Electrons at fillings 1/4, 2/5 and 4/5 of the n = 1 Landau level, between two metal gates

Spin-polarized electrons on the infinite plane are confined to the n = 1 Landau level, with ν particles per flux quantum. Lengths are in magnetic lengths ℓ, and energies in e²/ℓ. Metal planes lie at distance 6 on both sides. The pair potential is v(r) = Σⱼ (−1)ʲ/√(r² + 144j²), summed over all integers j, with transform v̂(k) = 2π tanh(6k)/k. The level's form factor is F = 1 − (1/2)x, with x = k². We bound ε, the least interaction energy per particle less the uniform mean field, in this projected model.

Bounds are rounded outwards: lower ones and their terms down, and upper ones (the trial states' energies) up. Gaps and percentages come from the printed numbers.

The guiding centres Rⱼ have a structure factor s = ⟨|Σⱼ exp(ik·Rⱼ)|²⟩/N ≥ 0, averaged over angles and without the mean density's peak. Write x = k² and [f] = ∫s f exp(−x/2) dx. A particle has on average aₘ = 2ν − 2(−1)ᵐ + [Lₘ] ≥ 0 partners of relative angular momentum m, with Laguerre's Lₘ(x). The statistics make aₘ = 0 for even m. Pairs of holes can't be negative in number either, so aₘ ≥ 8 − 4/ν for odd m. With U = (1 − (1/2)x)² v̂/(4π), ε = ε₀ + [U]/2, where ε₀ = −½∫U exp(−x/2) dx = −0.41372, rounded down. Since s ≥ 0, any W ≤ U has [W] ≤ [U]. A certificate is a W whose moment the constraints bound from below. Interval arithmetic proves each inequality for all x > 0.

Those are the pair constraints. For three-fermion operators O, ⟨O†O + OO†⟩ ≥ 0 gives matrix conditions on the same unknowns. T2 is for a pair with odd m and a hole with angular momentum j about it, up to some m + j. Its diagonal is aₘ/4 + [ψ] ≥ 1, where ψ = 2(i!/(i + l)!) xˡ Lᵢ⁽ˡ⁾(x)² exp(−x/2), i = min(m, j) and l = |m − j|. T1 is for three particles, up to some total angular momentum, and starts with 3a₁ + a₃ ≥ 16 − 16/(3ν).

ν = 1/4. Use T2 for m = 1 and j = 2, with ψ = x(2 − x)² exp(−x/2).
W = 0.0987L₀ + 0.00905L₁ + 0.0874L₂ + 0.0072L₃ + 0.0298ψ = 0.20235 − 0.20545x + 0.109x²/2 − 0.0072x³/6 + 0.0298ψ ≤ U

x | 0.5 | 1 | 2 | 4 | 7.1 | 10.9 | 15
U | 0.3976 | 0.1250 | 0 | 0.2500 | 1.220 | 2.999 | 5.454
W | 0.1392 | 0.0683 | −0.0002 | 0.2403 | 1.220 | 2.995 | 5.375

So [W] = 0.3695 − 0.4047ν + 0.0016a₁ + 0.0072a₃ + 0.0298(a₁/4 + [ψ] − 1), and ε ≥ −0.41372 + 0.13416 = −0.27956.

ν = 2/5. Use T2 for m = 1 and j = 2, with ψ = x(2 − x)² exp(−x/2). The optimum with pair constraints alone violates it, with a₁/4 + [ψ] = 0.705.
W = 0.1L₀ + 0.011L₁ + 0.087L₂ + 0.007L₃ + 0.032ψ = 0.205 − 0.206x + 0.108x²/2 − 0.007x³/6 + 0.032ψ ≤ U

x | 0.5 | 1 | 1.9 | 4 | 6.4 | 12.4
U | 0.3976 | 0.1250 | 0.0009 | 0.2500 | 0.9566 | 3.839
W | 0.1434 | 0.0712 | 0.0008 | 0.2396 | 0.9542 | 3.816

So [W] ≥ 0.20866 + 0.006a₃ + 0.032(a₁/4 + [ψ] − 1) + 0.001(3a₁ + a₃ − 8/3), and ε ≥ −0.41372 + 0.10433 = −0.30939.

ν = 4/5.
W = 0.154L₀ + 0.035L₁ + 0.114L₂ + 0.021L₃ = 0.324 − 0.326x + 0.177x²/2 − 0.021x³/6 ≤ U

x | 0.5 | 1 | 1.8 | 4 | 7.6 | 10 | 15
U | 0.3976 | 0.1250 | 0.0037 | 0.2500 | 1.422 | 2.530 | 5.454
W | 0.1827 | 0.0830 | 0.0035 | 0.2120 | 1.422 | 2.414 | 3.534

So [W] = 0.0736 + 0.035(a₁ − 3) + 0.021(a₃ − 3), and ε ≥ −0.41372 + 0.03680 = −0.37692.

Upper bounds come from Hartree–Fock states. Uniform occupation gives νε₀, and each density wave adds its direct energy less its exchange. Laughlin's 1/p state has aₘ = 0 for m < p, so its energy is at most the largest that the constraints then allow.

State | ν = 1/4 | ν = 2/5 | ν = 4/5
uniform occupation | −0.1034 | −0.1654 | −0.3309
stripes | −0.2216 (period 5.2) | −0.2686 (period 5) | −0.3605 (period 5.4)
triangular Wigner crystal | −0.2467 | −0.2705 | −0.3685 (of holes)
triangular crystal of 2-particle bubbles | −0.2172 | −0.2764 | −0.3556 (of holes)
triangular crystal of 3-particle bubbles | −0.1630 | −0.2588 | –
Laughlin fluid | 0.1595 (1/3 with quasiholes) | – | –
domains of Laughlin's 1/3 and 2/3 | – | −0.0111 | –

Optimized lower bounds follow, first from the pair constraints up to a given m, and last with one group of them left out.

Constraints | ν = 1/4 | ν = 2/5 | ν = 4/5 | Time
s ≥ 0 alone | −0.4138 | −0.4138 | −0.4138 | –
m ≤ 1 | −0.4138 | −0.4138 | −0.4138 | 0.03 s
m ≤ 3 | −0.2812 | −0.3138 | −0.3769 | 0.04 s
m ≤ 5 | −0.2755 | −0.3135 | −0.3738 | 0.06 s
m ≤ 7 | −0.2755 | −0.3133 | −0.3734 | 0.05 s
m ≤ 11 | −0.2750 | −0.3129 | −0.3734 | 0.07 s
m ≤ 15 | −0.2745 | −0.3129 | −0.3733 | 0.1 s
m ≤ 19 | −0.2744 | −0.3129 | −0.3733 | 0.1 s
pairs and T1 to 15 | −0.2744 | −0.3099 | −0.3733 | 0.3 s
pairs and T2 to 4 | −0.2744 | −0.3087 | −0.3733 | 0.2 s
pairs and T2 to 10 | −0.2726 | −0.3019 | −0.3732 | 0.6 s
pairs and T1 to 15 and T2 to 16 | −0.2684 | −0.2990 | −0.3727 | 1.3 s
m ≤ 19 without the statistics' zeros | −0.2750 | −0.3132 | −0.3733 | –
m ≤ 19 without aₘ ≥ 0 | −0.2943 | −0.3182 | −0.3733 | –
m ≤ 19 without hole pairs | – | – | −0.3819 | –

With gaps relative to the best trial state's gain over uniform occupation:
At ν = 1/4, −0.2684 ≤ ε ≤ −0.2467 (15%); T1 and T2 close 22% of the gap that pairs leave.
At ν = 2/5, −0.2990 ≤ ε ≤ −0.2764 (20%); T1 and T2 close 38% of the gap that pairs leave.
At ν = 4/5, −0.3727 ≤ ε ≤ −0.3685 (11%); T1 and T2 close 13% of the gap that pairs leave.

The first amplitudes at the relaxations' optima are uncertified, and 0 means under 0.0005.

m | 1 | 3 | 5 | 7
pseudopotential Vₘ | 0.306 | 0.209 | 0.129 | 0.0930
ν = 1/4: aₘ with pair constraints | 0 | 0 | 0.60 | 5.27
with T1 and T2 | 0 | 0 | 2.32 | 1.03
in the best trial state | 0.06 | 0.54 | 1.42 | 1.78
ν = 2/5: aₘ with pair constraints | 0.64 | 0 | 5.15 | 1.72
with T1 and T2 | 1.02 | 0.25 | 2.98 | 1.78
in the best trial state | 1.14 | 0.86 | 1.68 | 2.07
ν = 4/5: aₘ with pair constraints | 3.00 | 3.00 | 3.00 | 3.21
with T1 and T2 | 3.00 | 3.00 | 3.08 | 3.30
in the best trial state | 3.00 | 3.04 | 3.18 | 3.35